Two electrons on a ring with a sideways force

Two electrons (ħ = m = 1) move in the continuum on a ring of circumference 4, with −2 ≤ x ≤ 2, in the potential v(x) = −cos(πx/2). They have the softened Coulomb repulsion w(r) = 1/√(r² + 1) along the chord r = (4/π)|sin(πΔx/4)|. E is the lowest singlet without flux. What does a flux Φ of half a quantum do?

Bounds, including those on w and one-electron levels, are rounded outwards (lower ones down, upper ones up). Gaps come from the printed numbers.

The lowest one-electron levels are:
Φ | orbital | free wavenumber | energy to first order in v | certified at least
0 | 1 | 0 | 0 + 0 | −0.330
0 | 2, 3 | ±(1/2)π | 1.234 + 0 ± 0 | 1.166, 1.494
½ | 1, 2 | ±(1/4)π | 0.308 + 0 ± 0.500 | −0.275, 0.686
Dropping w gives E ≥ −2 × 0.330 = −0.660, and w ≥ w(4/π) ≥ 0.617 raises that to −0.043.

A preliminary trial state gives E ≤ 0.17. Bazley's inequality w ≥ P[P(w + c)⁻¹P]⁻¹P − c holds for any projection P and shift c > 0. If P keeps the orbital products with energy under the cutoff 0.17 + c, all others stay at or above 0.17, and a finite matrix gives the bound. For the orbitals (1,1) alone, ⟨w⟩ ≈ 0.833 would become 1/0.6572 − 0.7 ≈ 0.822 at c = 0.7. The cutoff 0.87 keeps (1,1) and (1,2), where 1/(w + 0.7) ≈ [[0.657, 0], [0, 0.642]]. From unrounded entries and orbital energies, H becomes [[0.162, 0], [0, 1.694]], which gives 0.162. The final trial state's main configurations in the first eight orbitals have these uncertified weights.
orbitals | energy | in that matrix's lowest state | in the final trial state
(1,1) | −2 × 0.330 = −0.660 | 1.0000 | 0.9973
(1,3) | −0.330 + 1.494 = 1.164 | left out | 0.0018
(2,2) | 2 × 1.166 = 2.332 | left out | 0.0007
all others | – | under 0.0005 | 0.0002

Rayleigh–Ritz gives upper bounds, and gaps are relative to w's effect, 0.827.
c | cutoff | states | lower | upper | gap | time
0.7 | 0.87 | 2 | 0.162 | 0.174 | 1.5% | 20 ms
3 | 3.17 | 6 | 0.16656 | 0.16715 | 0.071% | 20 ms
10 | 10.17 | 15 | 0.1668296 | 0.1668393 | 0.0012% | 20 ms
At the fixed cutoff 3.17, c = 0.15 gives 0.16482, c = 1.5 gives 0.16619, c = 3 gives 0.16656 and c = 3.3 gives only the omitted states' 3.17 − 3.3 = −0.13. Altogether 0.1668296 ≤ E ≤ 0.1668393.

The same method encloses the other states.
state | bound without w | main orbitals and weight | lower | upper | minus E
lowest triplet at Φ = 0 | 0.836 | (1,2), over 99% | 1.5420298 | 1.5420303 | [1.3751905, 1.3752007]
lowest singlet at Φ = ½ | −0.550 | (1,1), over 99% | 0.3001426 | 0.3001431 | [0.1333033, 0.1333135]
lowest triplet at Φ = ½ | 0.411 | (1,2), over 99% | 1.105103 | 1.105120 | [0.9382637, 0.9382904]
The flux raises the ground state by between 0.1333033 and 0.1333135. The ground state is a singlet at both fluxes.

Other repulsions give:
w | ground state at Φ = 0 | at Φ = ½ | shift
0.1/√(r² + 1) | singlet [−0.57648, −0.57647] | singlet [−0.46348, −0.46347] | [0.11299, 0.11301]
0.25/√(r² + 1) | singlet [−0.45189, −0.45188] | singlet [−0.33570, −0.33569] | [0.11618, 0.11620]
0.5/√(r² + 1) | singlet [−0.24486, −0.24485] | singlet [−0.12318, −0.12317] | [0.12167, 0.12169]
1.5/√(r² + 1) | singlet [0.57522, 0.57523] | singlet [0.72103, 0.72104] | [0.14580, 0.14582]